Casimir inequalities for a spin-½ Heisenberg strip with four sites, two triangles and one pentagon per cell

Each cell n ∈ ℤ has spins aₙ, bₙ, cₙ and dₙ of length ½ (ħ = 1), and

H = Σₙ [aₙ·bₙ + bₙ·cₙ + aₙ·dₙ + dₙ·cₙ₊₁ + bₙ·dₙ + dₙ·bₙ₊₁ + cₙ·aₙ₊₁].

Bound the ground-state energy per cell, e, in exact rationals by adding angular momenta.

Bounds and percentage ranges are rounded outwards (lower ends down, upper ends up), but a fraction's decimal after ≈ is rounded to the nearest. The gap and percentages come from the printed bounds.

Averaged over n, let x = ⟨aₙ·bₙ + bₙ·cₙ⟩/2, y = ⟨aₙ·dₙ + dₙ·cₙ₊₁⟩/2, z = ⟨bₙ·dₙ + dₙ·bₙ₊₁⟩/2 and u = ⟨cₙ·aₙ₊₁⟩, so that e = 2x + 2y + 2z + u. A block here is two groups of spins, with one coupling inside each and one between them. The pairs in a group of total length A add up to [A(A + 1) − Σs(s + 1)]/2, and groups of lengths A ≥ B have a scalar product in [−B(A + 1), AB]. A block's lowest level, averaged over its images under the lattice's symmetries, is a linear inequality on the means, and a linear program combines these.

Single bonds give x ≥ −3/4, y ≥ −3/4, z ≥ −3/4 and u ≥ −3/4, so e ≥ −3/2 − 3/2 − 3/2 − 3/4 = −21/4 = −5.25.

Blocks of three spins:
- (a₁ + b₁ + d₁)² ≥ 3/4 (spin ½ or more) puts its three pairs' sum at or above (3/4 − 3×3/4)/2, so x + y + z ≥ −3/4 (the last optimum had −9/4).
Then e = 2(x + y + z) + u ≥ −3/2 − 3/4 = −9/4 = −2.25. An optimal point is x = 0, y = −1/4, z = −1/2, u = −3/4. Such blocks of four, five or six gain nothing in x, y, z and u alone.

Bring in the uncoupled p = ⟨bₙ·aₙ₊₁ + cₙ·bₙ₊₁⟩/2 and q = ⟨cₙ·dₙ₊₁ + dₙ·aₙ₊₂⟩/2, which must cancel in the end:
- With c₁ + b₂ + d₂ of length ½ or 3/2, 3 a₂·(c₁ + b₂ + d₂) + c₁·b₂ + c₁·d₂ + b₂·d₂ is at least −9/4 − 3/4 = −3 or −15/4 + 3/4 = −3, so 3x + 3y + z + 3u + p + q ≥ −3.
- d₁·(b₁ + b₂) ≥ −½×(1 + 1), so z ≥ −1/2.
- With b₂ + d₂ of length 0 or 1, −2 c₁·(b₂ + d₂) + b₂·d₂ is at least 0 − 3/4 = −3/4 or −1 + 1/4 = −3/4, so z − 2p − 2q ≥ −3/4.
Then e = (x + y + z) + (1/3)(3x + 3y + z + 3u + p + q) + (1/2)z + (1/6)(z − 2p − 2q) ≥ −3/4 − 1 − 1/4 − 1/8 = −17/8 = −2.125. An optimal point is x = 0, y = −1/4, z = −1/2, u = −5/8, p = 0, q = 1/8.

Bring in the uncoupled r = ⟨bₙ·bₙ₊₁⟩ and t = ⟨dₙ·dₙ₊₁⟩, which must cancel in the end:
- With d₁ + b₂ of length 0 or 1, 2 (d₁ + b₂)·(b₁ + c₂ + d₂) + 5 d₁·b₂ is at least 0 − 15/4 = −15/4 or −5 + 5/4 = −15/4, so 2x + 2y + 9z + 2r + 2t ≥ −15/4.
- b₁·b₂ ≤ ½×½, so r ≤ 1/4.
- d₁·d₂ ≤ ½×½, so t ≤ 1/4.
Then e = (6/7)(x + y + z) + (1/3)(3x + 3y + z + 3u + p + q) + (1/14)(2x + 2y + 9z + 2r + 2t) + (1/6)(z − 2p − 2q) − (1/7)r − (1/7)t ≥ −9/14 − 1 − 15/56 − 1/8 − 1/28 − 1/28 = −59/28 ≈ −2.1071. An optimal point is x = 0, y = −2/7, z = −13/28, u = −17/28, p = 0, q = 1/7, r = 1/4, t = 1/4.

All two-group blocks of up to six among seven consecutive spins (ordered a₁, b₁, c₁, d₁, a₂, …), with 15 unknowns, give e ≥ −2.0847 from 12 inequalities, a separate certificate that is not printed. The uncoupled p, q, r and t were picked with hindsight, by trying subsets of the means in this program's certificate.

From above, take products of blocks in which two groups at full length are coupled to their least total spin. The projection theorem gives the moments, and a bond between blocks has their product. Periods of 1 and 2 cells were searched.
- Single spins, repeated every cell: point a₁, d₁ up and b₁, c₁ down. Then x = (−1/4 + 1/4)/2 = 0, y = (1/4 − 1/4)/2 = 0, z = −1/4 and u = −1/4, so e ≤ −3/4 = −0.75.
- Pairs, repeated every cell: couple a₁ with b₁ to a singlet, so that ⟨a₁·b₁⟩ = −3/4; likewise d₁ with c₂. Then x = (−3/4 + 0)/2 = −3/8, y = (0 − 3/4)/2 = −3/8, z = 0 and u = 0, so e ≤ −3/2 = −1.5.
- Up to four spins: nothing lower was found.

Numerically, weighted clusters of 13 spins certify e ≥ −1.855 (1 s for the best cluster tried), and a matrix-product state of bond dimension 32 certifies e ≤ −1.813 (1 s). The gap between the rational bounds −2.0847 (from all two-group blocks) and −3/2 is 0.585, about 32% of |e| ≈ 1.813. By the numerical bounds, the rational lower bound's own error is 39 to 47% of that gap.

The matrix-product state has x = −0.0868, y = −0.1286, z = −0.3717, u = −0.6395, p = 0.0561, q = 0.0802, r = 0.1286 and t = 0.1468 (uncertified). Its excess over −59/28 is the sum of each inequality's slack times its multiplier:

inequality | slack | multiplier | product
x + y + z ≥ −3/4 | 0.1629 | 6/7 | 0.1396
3x + 3y + z + 3u + p + q ≥ −3 | 0.1999 | 1/3 | 0.0666
2x + 2y + 9z + 2r + 2t ≥ −15/4 | 0.5247 | 1/14 | 0.0375
z − 2p − 2q ≥ −3/4 | 0.1057 | 1/6 | 0.0176
r ≤ 1/4 | 0.1214 | 1/7 | 0.0173
t ≤ 1/4 | 0.1032 | 1/7 | 0.0147

These products, from the rounded means, add up to 0.2933.